Weighted clusters for a compass-type model on the rhombus-decorated body-centred cubic lattice, K = (−1, −1)

Spins 1/2 with Pauli matrices σ = (X, Y, Z) sit on the infinite body-centred cubic lattice with every bond replaced by two paths of two bonds. Its 3D cell has nine sites (A, B1, B2, C1 to C6), and B2(0,0,1) is B2 shifted by (0,0,1) cells. Each cell's 16 bonds form two symmetry classes:
class 1, K₁ = −1: x-bonds A–B1, A–B2(0,0,1); y-bonds A–B1(0,0,−1), A–B2 (making one-dimensional strands)
class 2, K₂ = −1: x-bonds A–C1, A–C2(1,1,1), A–C3, A–C4(0,−1,0), A–C5(0,−1,0), A–C6(−1,0,0); y-bonds A–C1(1,0,0), A–C2, A–C3(−1,−1,−1), A–C4, A–C5, A–C6 (making a connected net)
H = Σ K σᵞᵢσᵞⱼ counts each bond once. Here γ is the bond's own axis. Bound the ground-state energy per site, e.

Bounds are rounded outwards (lower ones down, upper ones up). Gaps and percentages come from the printed numbers.

Let k₁, k₂ be the means of ⟨σᵞσᵞ⟩ over each class. Then e = −(4/9)k₁ − (4/3)k₂. A symmetry that permutes the bonds' axes permutes X, Y and Z with them, by a rotation that includes time reversal if the permutation is odd. A site's half of its bonds splits by axis into anticommuting sums, with norms (4, 4) at A, (0.5, 0.5) at B1 and (0.5, 0.5) at C1. Their squares add, so e ≥ −(1/9)√(4² + 4²) − (2/9)√(0.5² + 0.5²) − (2/3)√(0.5² + 0.5²) ≥ −1.2571.

Any state bounds e from above. These repeat a unit along the given cell vectors, perhaps with commuting or disjoint gates on top, so that interval arithmetic can evaluate them on the infinite lattice.
optimized unit | repeated by | e ≤
nine unentangled spins | (1,0,0) (0,1,0) (0,0,1) | −0.8888
nine spins with 16 commuting gates exp(−iθSᶻSᶻ), one a bond, in local axes | (1,0,0) (0,1,0) (0,0,1) | −0.9394
one 15-site and one 12-site cluster | (1,1,3) (1,0,0) (0,1,0) | −0.9246
one 15-site and one 12-site cluster joined by three 4-site gates | (1,1,3) (1,0,0) (0,1,0) | −0.9276

For Anderson's cluster bound, spread one cell's total couplings, −4 for k₁ and −12 for k₂, over the matching terms in a cluster, to make an operator W. Averaged over its symmetry copies, ⟨W⟩ = 9e in the ground state, so e ≥ λ/9 for its lowest eigenvalue λ. The weights can be tuned, and other terms added with weights that cancel over equivalent places, since neither changes that average. These are five of 46 clusters tried with tuned weights, each the best trade-off of bound and simplicity in its size range, except V, picked as a weaker contrast:
I, C1 with its two neighbours and two further sites: C1, A, A(−1,0,0), B2, B2(−1,0,1)
II, a class-2 bond with five of its 16 neighbours: A, C1, C6(−1,0,0), A(−1,0,0), B2(0,0,1), B2, C1(1,0,0)
III, a class-2 bond with seven of its 16 neighbours: A, C1, C6(−1,0,0), A(−1,0,0), B2, C2, C5, C5(0,−1,0), C2(1,1,1)
IV, a class-2 bond with nine of its 16 neighbours: A, C1, C6(−1,0,0), A(−1,0,0), B2(0,0,1), B2, C2, C5, C6, C5(0,−1,0), C2(1,1,1)
V, B1 with its two neighbours and eight further sites: B1, A, A(0,0,1), B1(0,0,1), B1(0,0,−1), C3, C4(0,−1,0), C4(0,0,1), C6(−1,0,0), C6(0,0,1), C3(−1,−1,0)

The table has certified lower bounds on e, with the number of free weights in brackets. The gap is from a row's best bound to the best trial state's energy, relative to that energy's magnitude, 0.9394.
cluster | sites | bonds by class | equal weights | tuned weights | added pair terms | added four-site terms | gap | seconds
I | 5 | 2+2 | −1.1909 | none free | none free | none free | 27% | <0.1
II | 7 | 2+5 | −1.1914 | −1.1562 (5) | −1.0965 (26) | −1.0931 (88) | 16% | 1
III | 9 | 1+8 | −1.2300 | −1.1562 (5) | −1.0998 (32) | not run | 17% | 1
IV | 11 | 2+9 | −1.2085 | −1.1562 (7) | −1.0615 (64) | not run | 13% | 13
V | 11 | 4+6 | −1.5072 | −1.4055 (1) | −1.4055 (4) | not run | 50% | 0.8
On IV, tuned weights close 19% of the gap from −1.2085 and added pair terms 35%. The 7 sites of II beat the 11 of V by 0.3124.

Number the sites of II from 1 to 7. Each row's terms share its weight evenly.
for | terms | equal weight | mean in a ground state of that W | tuned weight
k₁ | 1–5 | −2 | 0.586 | −1.3
k₁ | 1–6 | −2 | 0.739 | −2.7
k₂ | 1–2 | −2.4 | 0.455 | −3.3
k₂ | 1–3 | −2.4 | 0.455 | −3.3
k₂ | 1–7 | −2.4 | 0.739 | −2.3
k₂ | 2–4 | −2.4 | 0.857 | −1.6
k₂ | 3–4 | −2.4 | 0.857 | −1.5
Equal weights let k₂ be 0.455 on 1–3 but 0.857 on the equivalent 3–4. Tuning gives these two terms the weights −3.3 and −1.5, and both means become 0.650 in a mixture of the tuned W's lowest states. With these rounded weights, interval Cholesky factorization proves W ≥ −10.4059, so e ≥ −1.1563. The table's −1.1562 comes from a separate certificate, with the weights tuned to seven decimals.

That optimum still tells apart operators that the lattice makes equivalent. Added terms equalize the set below, the best of up to four tried, using one of the 21 further free weights.
added terms | mean beforehand | weight
X₂X₅ | 0.678 | −1.2
Y₆Y₇ | 1.000 | 1.2
The seven earlier weights are now −0.83, −3.17, −3.37, −2.64, −2.5, −2.4, −1.09. With this rounding, W ≥ −10.1036, so e ≥ −1.1227, a gain of 0.0336. The table's −1.0965 comes from a separate certificate, with all 26 free weights tuned to seven decimals.

The best lower bound is the table's entry for IV with added pair terms, whose certificate isn't printed. So −1.0615 ≤ e ≤ −0.9394, which is 0.0506 to 0.1727 below the unentangled state's −0.8888.
uncertified mean | optimum of cluster IV | best trial state | difference × coefficient in e
k₁ | 0.6473 | 0.5284 | 0.0528
k₂ | 0.5803 | 0.5284 | 0.0692
The last column adds up to 0.1220, which differs from cluster IV's gap of 0.1221 owing to rounding.

Retuning cluster II, without added terms, at other values of K₂ gives these bounds, beside its uncertified means:
K₂ | e ≥ | k₁ | k₂
−1.75 | −1.8066 | 0.65 | 0.65
−1.5 | −1.5898 | 0.65 | 0.65
−1.25 | −1.3730 | 0.65 | 0.65
−0.75 | −0.9394 | 0.65 | 0.65
−0.5 | −0.7227 | 0.65 | 0.65
0 | −0.3143 | 0.71 | 0.02
Used as a trial state at another K₂, the original ground state has energy e + ((4/3)k₂)(K₂ + 1), which can't be below that row's bound. Since e ≤ −0.9394, K₂ = 0 gives k₂ ≥ (−0.3143 + 0.9394)/(4/3) ≥ 0.468 and K₂ = −1.75 gives k₂ ≤ (−1.8066 + 0.9394)/(−1) ≤ 0.868.